Ground-state bootstrap of three planar rotors with chiral coupling

The angles φⱼ have period 2π, and nⱼ = −i ∂/∂φⱼ has no cut-off. H = n₁² + 0.5n₂² + n₃² + V, with
  V = −6 cos φ₁ − 6 cos φ₂ − 6 cos φ₃ + 3 sin(φ₁ − φ₃) + 3 sin(φ₁ − φ₂) + 3 sin(φ₂ − φ₃).
Bound the ground energy E₀ on both sides.

Bounds, including derived ones, are rounded outwards (lower ones down, upper ones up). Gaps and growth factors come from the printed numbers.

The ground state is invariant under (φ₁, φ₂, φ₃) → (−φ₃, −φ₂, −φ₁). For an angle θ, write i[H, θ] = 2κm with [θ, m] = i, and V′ = i[m, V]. The stationarity of m sin tθ is the recursion 2κt⟨m cos tθ m⟩ = ⟨V′ sin tθ⟩ − ½κt³⟨cos tθ⟩. For instance, at t = 1:
  θ = φ₁: κ = 1, m = n₁, V′ = 6 sin φ₁ + 3 cos(φ₁ − φ₃) + 3 cos(φ₁ − φ₂)
    ⟨m cos θ m⟩ = 1.5 − 0.25⟨cos φ₁⟩ + 0.75⟨sin φ₂⟩ + 0.75⟨sin φ₃⟩ − 1.5⟨cos 2φ₁⟩ + 0.75⟨sin(2φ₁ − φ₃)⟩ + 0.75⟨sin(2φ₁ − φ₂)⟩
  θ = φ₁ − φ₃: κ = 2, m = 0.5n₁ − 0.5n₃, V′ = 3 sin φ₁ − 3 sin φ₃ + 3 cos(φ₁ − φ₃) + 1.5 cos(φ₁ − φ₂) + 1.5 cos(φ₂ − φ₃)
    ⟨m cos θ m⟩ = (6⟨cos φ₁⟩ + 6⟨cos φ₃⟩ − 4⟨cos(φ₁ − φ₃)⟩ + 3⟨sin(φ₁ − φ₂)⟩ + 3⟨sin(φ₂ − φ₃)⟩ − 6⟨cos(2φ₁ − φ₃)⟩ − 6⟨cos(φ₁ − 2φ₃)⟩ + 6⟨sin(2φ₁ − 2φ₃)⟩ + 3⟨sin(2φ₁ − φ₂ − φ₃)⟩ + 3⟨sin(φ₁ + φ₂ − 2φ₃)⟩)/16
  θ = φ₁ − φ₂: κ = 1.5, m = (2n₁ − n₂)/3, V′ = 4 sin φ₁ − 2 sin φ₂ + 2 cos(φ₁ − φ₃) + 3 cos(φ₁ − φ₂) − cos(φ₂ − φ₃)
    ⟨m cos θ m⟩ = (4⟨cos φ₁⟩ + 8⟨cos φ₂⟩ − 2⟨sin(φ₁ − φ₃)⟩ − 3⟨cos(φ₁ − φ₂)⟩ − 4⟨sin(φ₂ − φ₃)⟩ − 8⟨cos(2φ₁ − φ₂)⟩ − 4⟨cos(φ₁ − 2φ₂)⟩ + 4⟨sin(2φ₁ − φ₂ − φ₃)⟩ + 6⟨sin(2φ₁ − 2φ₂)⟩ − 2⟨sin(φ₁ − 2φ₂ + φ₃)⟩)/12

For a real periodic F, H is the local energy ε = (H exp F)/exp F plus a positive form in the operators ∂ⱼ − ∂ⱼF. Take
  F = 1.2 cos φ₁ + 1.8 cos φ₂ + 1.2 cos φ₃ − 0.5 sin(φ₁ − φ₃) − 0.6 sin(φ₁ − φ₂) − 0.6 sin(φ₂ − φ₃)
  ∂₁F = −1.2 sin φ₁ − 0.5 cos(φ₁ − φ₃) − 0.6 cos(φ₁ − φ₂)
  ∂₂F = −1.8 sin φ₂ + 0.6 cos(φ₁ − φ₂) − 0.6 cos(φ₂ − φ₃)
  ∂₃F = −1.2 sin φ₃ + 0.5 cos(φ₁ − φ₃) + 0.6 cos(φ₂ − φ₃)
  ε = −3.04 − 4.8 cos φ₁ + 1.14 sin φ₁ − 5.1 cos φ₂ − 4.8 cos φ₃ − 1.14 sin φ₃ + 0.72 cos 2φ₁ + 0.18 cos(φ₁ − φ₃) + 2 sin(φ₁ − φ₃) − 0.3 cos(φ₁ − φ₂) + 2.1 sin(φ₁ − φ₂) + 0.81 cos 2φ₂ − 0.3 cos(φ₂ − φ₃) + 2.1 sin(φ₂ − φ₃) + 0.72 cos 2φ₃ − 0.6 sin(2φ₁ − φ₃) − 0.72 sin(2φ₁ − φ₂) − 0.6 sin(φ₁ − 2φ₃) − 0.54 sin(φ₁ − 2φ₂) − 0.54 sin(2φ₂ − φ₃) − 0.72 sin(φ₂ − 2φ₃) − 0.25 cos(2φ₁ − 2φ₃) − 0.3 cos(2φ₁ − φ₂ − φ₃) − 0.27 cos(2φ₁ − 2φ₂) − 0.3 cos(φ₁ + φ₂ − 2φ₃) + 0.18 cos(φ₁ − 2φ₂ + φ₃) − 0.27 cos(2φ₂ − 2φ₃)
A sum of squares proves ε ≥ −17.48, so E₀ ≥ −17.48.

At level L, an operator O combines products of up to L of V's exponentials, and of up to L − 1 with one nⱼ. Every state has ⟨O†O⟩ ≥ 0, and the ground state is stationary and has ⟨O†[H, O]⟩ ≥ 0 too. The least and greatest ⟨H⟩ that they allow bound E₀, by exactly checked semidefinite duals. The gap is from the lower bound to the best trial energy, relative to the zero-point energy, E₀ − min V ≈ 5.57.

L | operators | lower, from ⟨O†O⟩ alone | lower | upper | gap | seconds
1 | 16 | −16.83 | −16.79 | none | 0.048 | 0.08
2 | 94 | −16.5288 | −16.52339 | −16.17 | 1.6×10⁻⁴ | 32

Trial states give E₀ ≤ −16.443 (a product state) and E₀ ≤ −16.52252 (all |nⱼ| ≤ 9). With constraints left out at level 2:

restriction | lower | distance from the best trial energy grows by
only multiples of one term's angle | −16.5243 | ×2.0
⟨O†[H, O]⟩ ≥ 0 only at level 1, stationarity kept | −16.5283 | ×6.6
no new operator uses φ₁ or φ₃ | −16.5267 | ×4.8

The constraints bound other means too. The last two columns are uncertified.

mean of | certified at level 2, with ⟨H⟩ ≤ the trial energy | an optimum of ⟨O†O⟩ ≥ 0 at level 1 | product state
sin(φ₁ − φ₂) | [−0.45983, −0.45970] | −0.46 | −0.45
sin(φ₁ − φ₃) | [−0.74228, −0.74192] | −0.75 | −0.72
cos φ₁ | [0.72695, 0.72714] | 0.73 | 0.73
cos φ₂ | [0.91301, 0.91322] | 0.91 | 0.92

O = −0.2 cos φ₁ − 0.2 sin φ₁ − sin φ₂ + 0.2 cos φ₃ − 0.2 sin φ₃ has zero mean, ⟨O[H, O]⟩ ≤ 0.548 and ⟨O²⟩ ≥ 0.21, so E₁ − E₀ ≤ 2.610 (diagonalization gives 2.557). The harmonic approximation min V + ½Σω, with min V ≈ −22.091 and ω ≈ 2.72, 3.91, 4.96, gives −16.296, which is provably too high.